Young-diagram inequalities for the SU(3) chain of linked triangles

For each n ∈ ℤ, the sites aₙ, bₙ and cₙ have three states (colours), P swaps two sites, and

H = Σₙ [2 [P(aₙ, bₙ) + P(bₙ, cₙ) + P(aₙ, cₙ)] + P(cₙ, aₙ₊₁)].

Bound the ground-state energy per cell, e, in exact rationals.

Bounds and percentage ranges are rounded outwards (lower ends down, upper ends up), but values after ≈ are rounded to the nearest. The gap and percentages come from the printed bounds.

Averaged over n, let x = ⟨P(aₙ, bₙ) + P(bₙ, cₙ)⟩/2, y = ⟨P(aₙ, cₙ)⟩ and z = ⟨P(cₙ, aₙ₊₁)⟩, so that e = 4x + 2y + z. A block here is two groups of sites, with one coupling inside each and one between them. The sum P(A) of all swaps in a group equals Σ(column − row) over the boxes of its Young diagram, which has at most three rows and is written by row lengths. The swaps across are P(A; B) = P(A ∪ B) − P(A) − P(B), and α⊗β → γ gives the diagrams of A, B and A ∪ B. A block's lowest level, averaged over its images under the lattice's symmetries, is a linear inequality on the means, and a linear program combines these.

Single bonds give x ≥ −1, y ≥ −1 and z ≥ −1, so e ≥ −4 − 2 − 1 = −7. Such blocks of three gain nothing in x, y and z alone.

Blocks of four sites:
- P(a₁, b₁, a₂; c₁) is least for [21]⊗[1] → [211], at −2 − 0 = −2, so x + y + z ≥ −2 (the last optimum had −3).
Then e = 3x + (x + y + z) + y ≥ −3 − 2 − 1 = −6. An optimal point is x = −1, y = −1, z = 0. Such blocks of five or six gain nothing in x, y and z alone.

All two-group blocks of up to six among seven consecutive sites (ordered a₁, b₁, c₁, a₂, …), with 12 unknowns, stay at −6.

From above, take products of antisymmetrized blocks. A swap is −1 inside one, and between blocks its mean is the chance of equal colours. Periods of 1, 2, 3 and 4 cells were searched.
- Single sites, repeated every cell: give colour 1 to a₁, colour 2 to b₁ and colour 3 to c₁. Then x = 0, y = 0 and z = 0, so e ≤ 0.
- Pairs, repeated every cell: antisymmetrize b₁c₁ in colours {1, 2}; give colour 3 to a₁. Then x = (0 − 1)/2 = −1/2, y = 0 and z = 0, so e ≤ −2.
- Up to three sites, repeated every cell: antisymmetrize a₁b₁c₁ in a singlet. Then x = −1, y = −1 and z = 1/3, so e ≤ −17/3 ≈ −5.6667.

Numerically, weighted clusters of 9 sites certify e ≥ −5.74549 (0.6 s for the best cluster tried), and a matrix-product state of bond dimension 32 certifies e ≤ −5.74478 (2 s). The gap between the rational bounds −6 and −17/3 is 0.333, about 4.1% of the best upper bound's depth below the infinite-temperature energy of 7/3. By the numerical bounds, the rational lower bound's own error is 76 to 77% of that gap.

The matrix-product state has x = −0.9897, y = −0.9795 and z = 0.1731 (uncertified). Its excess over −6 is the sum of each inequality's slack times its multiplier:

inequality | slack | multiplier | product
x ≥ −1 | 0.0103 | 3 | 0.0309
x + y + z ≥ −2 | 0.2039 | 1 | 0.2039
y ≥ −1 | 0.0205 | 1 | 0.0205

These products, from the rounded means, add up to 0.2553.

With coupling J on the z bonds, e = 4x + 2y + Jz. Other blocks then matter too:
- 2P(a₁, c₁; b₁) − P(a₁, c₁) is least for [11]⊗[1] → [111], at 2(−3 + 1) − (−1) = −3, tied with [2]⊗[1] → [21], so 4x − y ≥ −3.

J | optimal x, y, z | e ≥
0 to 12/5 | −1, −1, 0 | −6
12/5 to 8 | −4/5, −1/5, −1 | −18/5 − J